Model of an ion on a combination sideband and a blue sideband with a Stark term: bounds on ⟨b†b⟩

A doublet (σz = ±1, σ₊ = σ₋† = |↑⟩⟨↓|) couples to untruncated oscillators a and b. In units of a's quantum,
H = a†a + 0.75b†b + 0.5σz + 0.25σz a†a + 0.2(abσ₊ + a†b†σ₋) + 1.5(a†σ₊ + aσ₋).
Enclose ⟨b†b⟩ in the lowest of the states that H connects to |0,0,↓⟩ (no quanta in a, none in b).

Bounds are rounded outwards (lower ones down, upper ones up), and pivots are rounded down. Widths come from the printed numbers.

abσ₊ annihilates |0,0,↓⟩, and a†σ₊ and a†b†σ₋ alternately generate |0,0,↓⟩, |1,0,↑⟩, |2,1,↓⟩, |3,1,↑⟩, |4,2,↓⟩, …. In this chain d(n) = ⟨n|H|n⟩ and β(n) = ⟨n−1|H|n⟩², counting sites from 0.
|2j,j,↓⟩: d(2j) = 2j + 0.75j − 0.5 − 0.25(2j) = 2.25j − 0.5, β(2j) = 0.04j(2j).
|2j+1,j,↑⟩: d(2j+1) = (2j+1) + 0.75j + 0.5 + 0.25(2j+1) = 3.25j + 1.75, β(2j+1) = 2.25(2j+1).
Thus d = −0.5, 1.75, 1.75, 5, 4, 8.25, 6.25, 11.5, … and β = 0, 2.25, 0.08, 6.75, 0.32, 11.25, 0.72, 15.75, ….

The lowest state is a trial state for H + εb†b, whose lowest level therefore obeys E(ε) ≤ E(0) + ε⟨b†b⟩. So E(0) is needed from above, and E(±ε) from below. The state ψ = (100, −51, 7, −3) has Σψ² = 12659 and Σdψ² = −5000 + 4551.75 + 85.75 + 45 = −317.5, and the links subtract 2(5100√2.25 + 357√0.08 + 21√6.75) ≥ 15611, so ⟨H⟩ ≤ (−317.5 − 15611)/12659 ≤ −1.2582. Its own value of b†b, (49 + 9)/12659 ≈ 0.00458, is no bound.

For ε = 0.05, d(2j) = 2.3j − 0.5 and d(2j+1) = 3.3j + 1.75. For any weight q > 0, a link can lower the energy by at most qψ(n)² + (β/q)ψ(n−1)², by a completed square. So H ≥ diag R, with R(n) = d(n) − q(n) − β(n+1)/q(n+1) and q(0) = 0. The weights q(2j) = 0.64(2j) and q(2j+1) = 1.5(2j+1) give
R(2j) = 2.3j − 0.5 − 0.64(2j) − 1.5 = 1.02j − 2,
R(2j+1) = 3.3j + 1.75 − 1.5(2j+1) − 0.0625(j+1) = 0.2375j + 0.1875.
Beyond site 3, R(n) ≥ R(4) = 0.04 ≥ x = −1.2583, so there the pivots of H − x, eliminated inwards by p(n) = d(n) − x − β(n+1)/p(n+1), are at least q(n). From q(4) = 2.56, rounding down:
p(3): 6.3083 − 0.32/2.56 → 6.1833
p(2): 3.0583 − 6.75/6.1833 → 1.9666
p(1): 3.0083 − 0.08/1.9666 → 2.9676
p(0): 0.7583 − 2.25/2.9676 → 0.0001
All are positive, so E(0.05) ≥ −1.2583.

For ε = −0.05, d(2j) = 2.2j − 0.5 and d(2j+1) = 3.2j + 1.75. The same q gives R(2j) = 0.92j − 2 and R(2j+1) = 0.1375j + 0.1875. Beyond site 3, R(n) ≥ R(4) = −0.16 ≥ x = −1.2589, and from q(4) = 2.56:
p(3): 6.2089 − 0.32/2.56 → 6.0839
p(2): 2.9589 − 6.75/6.0839 → 1.8494
p(1): 3.0089 − 0.08/1.8494 → 2.9656
p(0): 0.7589 − 2.25/2.9656 → 0.0002
So E(−0.05) ≥ −1.2589.

Hence ⟨b†b⟩ ≥ (−1.2583 + 1.2582)/0.05 = −0.002 (which is trivial) and ⟨b†b⟩ ≤ (−1.2582 + 1.2589)/0.05 = 0.014. With more digits in the energies, and ⟨b†b⟩ ≈ 0.00523 as the scale:
last site kept | ε | lower | upper | width/⟨b†b⟩
1 | ±0.1 | −0.13 | 0.13 | 50
1 | ±0.01 | −1.27 | 1.27 | 486
1 | ±0.001 | −12.7 | 12.7 | 4857
3 | ±0.1 | 0.0039 | 0.0066 | 0.52
3 | ±0.01 | −0.005 | 0.015 | 3.8
3 | ±0.001 | −0.10 | 0.11 | 40
7 | ±0.1 | 0.00490 | 0.00559 | 0.13
7 | ±0.01 | 0.005193 | 0.005262 | 0.013
7 | ±0.001 | 0.0052231 | 0.0052318 | 0.0017

The curvature −E″(0) ≈ 0.0068 adds about 0.0068|ε| to the width at small ε, while errors in the energies are divided by |ε|. From the row with last site 7 and ε = ±0.001, 0.0052231 ≤ ⟨b†b⟩ ≤ 0.0052318.